Density-matrix conditions for a 12-site piece of the triangular lattice in the Hubbard model

The sites, with one orbital each, lie on a triangular grid:

 1   2
   3   4   5   6
         7       8
           9  10  11  12

The 16 nearest-neighbour bonds are 1–2–3–4–5–6, 9–10–11–12, 1–3, 2–4, 4–7, 5–7, 6–8, 7–9, 8–10 and 8–11. The Hamiltonian is H = −t Σ hᵢⱼ + U Σ nᵢ↑nᵢ↓, where hᵢⱼ = Σσ (c†ᵢσ cⱼσ + h.c.) hops along a bond. Here t = 1 and U = 3, so energies are in units of t.

We bound E₀, the lowest energy of this finite lattice model with 12 electrons and any spin, by minimizing ⟨H⟩ under conditions that every two-electron density matrix obeys. The dual solutions are verified in interval arithmetic.

Bounds are rounded outwards (lower ones down, upper ones up, after a tiny safety margin that can shift even round values). Gaps, gains and their percentages come from the printed numbers.

The one-electron levels are −2.944, −2.441, −1.709, −1, −0.538, 0.229, 0.842, 1 (twice), 1.610, 1.952 and 2, so 12 free electrons close a shell below a gap of 0.613. The best determinant found, which breaks spin symmetry with |n↑ − n↓| up to 0.72, gives E₀ ≤ −7.914 and a Lanczos vector of spin 0 over 853,776 determinants gives E₀ ≤ −9.205, a correlation energy of 1.291.

Averaged over spin rotations and the four permutations of the sites that preserve H, the one- and two-electron density matrices have 2169 distinct entries, which fix ⟨H⟩ and are tied by ⟨Σnᵢ⟩ = 12 and ⟨c†c(Σnᵢ − 12)⟩ = 0. Condition D asks for ⟨A†A⟩ ≥ 0 for every combination A of products cc, which gives blocks of 78 singlet and 66 triplet pairs. Alone, it lets all 66 electron pairs take the ground state of two electrons with the one-body terms divided by 11. That energy is at least −0.4955 for a singlet and −0.4896 for a triplet, so E₀ ≥ 66×(−0.4955) = −32.7030. This puts 9.39 electrons in one orbital.

Q does the same for c†c†, and G for c†c less a constant, with 144 charge and 144 spin operators. T1 and T2 ask for ⟨A†A + AA†⟩ ≥ 0 with A made of ccc or of c†cc, in which three-electron terms cancel. Here their terms lie on at most two sites or on one of the 22 connected triples. Symmetry splits the blocks further.

conditions | largest block | seconds | E₀ ≥ | gap/correlation energy
DQ | 43 | 4.5 | −12.139 | 227%
DG | 74 | 8.8 | −10.029 | 64%
DQG | 74 | 11 | −9.822 | 48%
DQG + T1 | 86 | 12 | −9.707 | 39%
DQG + T2 terms within a bond | 74 | 9.5 | −9.822 | 48%
DQG + T2 terms on any two sites | 206 | 15 | −9.712 | 39%
DQG + T1 + T2 | 266 | 27 | −9.523 | 25%

The optima found violate the missing conditions by these lowest eigenvalues, for A with a unit vector of coefficients over distinct products of spin orbitals.

optimum | Q (singlet, triplet) | G (charge, spin) | T1 (spin ½, 3/2) | T2 (spin ½, 3/2)
D | −4.8, −4.8 | −23, −47 | −3.8, −2.3 | −20, −18
DQ | imposed | −0.54, −0.54 | −0.10, −0.045 | −0.57, −0.50
DG | −0.085, −0.025 | imposed | −0.050, −0.017 | −0.053, −0.027
DQG | imposed | imposed | −0.028, −0.021 | −0.033, −0.035
DQG + T1 | imposed | imposed | imposed | −0.018, −0.026

A most violated T2 operator at the DQG optimum has 0%, 30% and 70% of its weight on one, two and three sites. Of the 0.299 that T1 and T2 gain together, T1 alone brings 38% and T2 within bonds 0%. Taking one block out of DQG lowers its unrounded bound by 0.370 for G's spin block, 0.156 for D's singlets, 0.123 for Q's singlets, 0.106 for G's charge block, 0.016 for Q's triplets and 0.002 for D's triplets. Some of the uncertified optimal moments compare with the symmetry-averaged trial state's as follows.

moment | DQ | DQG | all five | trial state
⟨n₁⟩ | 1.028 | 1.025 | 1.025 | 0.953
⟨n₂⟩ | 0.946 | 0.944 | 0.945 | 1.088
⟨n₄⟩ | 1.013 | 0.991 | 0.990 | 0.974
⟨n₅⟩ | 0.972 | 0.962 | 0.964 | 0.943
⟨n₆⟩ | 1.039 | 1.064 | 1.062 | 1.019
⟨n₁↑n₁↓⟩ | 0.076 | 0.098 | 0.110 | 0.074
⟨n₂↑n₂↓⟩ | 0.037 | 0.088 | 0.106 | 0.149
⟨n₄↑n₄↓⟩ | 0.079 | 0.124 | 0.145 | 0.137
⟨n₅↑n₅↓⟩ | 0.058 | 0.120 | 0.135 | 0.138
⟨n₆↑n₆↓⟩ | 0.089 | 0.162 | 0.172 | 0.160
⟨h₁₂⟩ | 0.842 | 0.791 | 0.787 | 0.875
⟨h₂₃⟩ | 0.851 | 0.791 | 0.775 | 0.177
⟨h₂₄⟩ | 0.719 | 0.735 | 0.763 | 0.816
⟨h₄₅⟩ | 0.707 | 0.758 | 0.775 | 0.662
⟨h₅₆⟩ | 1.141 | 1.078 | 1.111 | 1.132
⟨S₁·S₂⟩ | −0.357 | −0.197 | −0.197 | −0.371
⟨S₂·S₃⟩ | −0.400 | −0.128 | −0.106 | 0.151
⟨S₂·S₄⟩ | −0.247 | −0.138 | −0.158 | −0.278
⟨S₄·S₅⟩ | −0.238 | −0.119 | −0.112 | −0.065
natural occupation 5 | 1.877 | 1.802 | 1.795 | 1.808
natural occupation 6 | 1.397 | 1.245 | 1.224 | 1.000
natural occupation 7 | 0.520 | 0.548 | 0.558 | 0.994
natural occupation 8 | 0.148 | 0.305 | 0.302 | 0.191

As U varies, the first three rungs give these lower bounds.

U | best determinant | trial spin | E₀ ≤ | DQ | DG | DQG | last gap/correlation energy
−4 | −30.744 | 0 | −32.486 | −264.001 | −33.328 | −33.054 | 33%
1 | −13.674 | 0 | −13.850 | −14.519 | −13.945 | −13.907 | 32%
2 | −10.596 | 0 | −11.303 | −13.094 | −11.706 | −11.564 | 37%
4 | −6.175 | 0 | −7.710 | −11.405 | −8.732 | −8.502 | 52%
8 | −3.214 | 0 | −4.418 | −9.442 | −5.607 | −5.395 | 81%
16 | −1.620 | 0 | −2.313 | −7.299 | −3.152 | −3.030 | 103%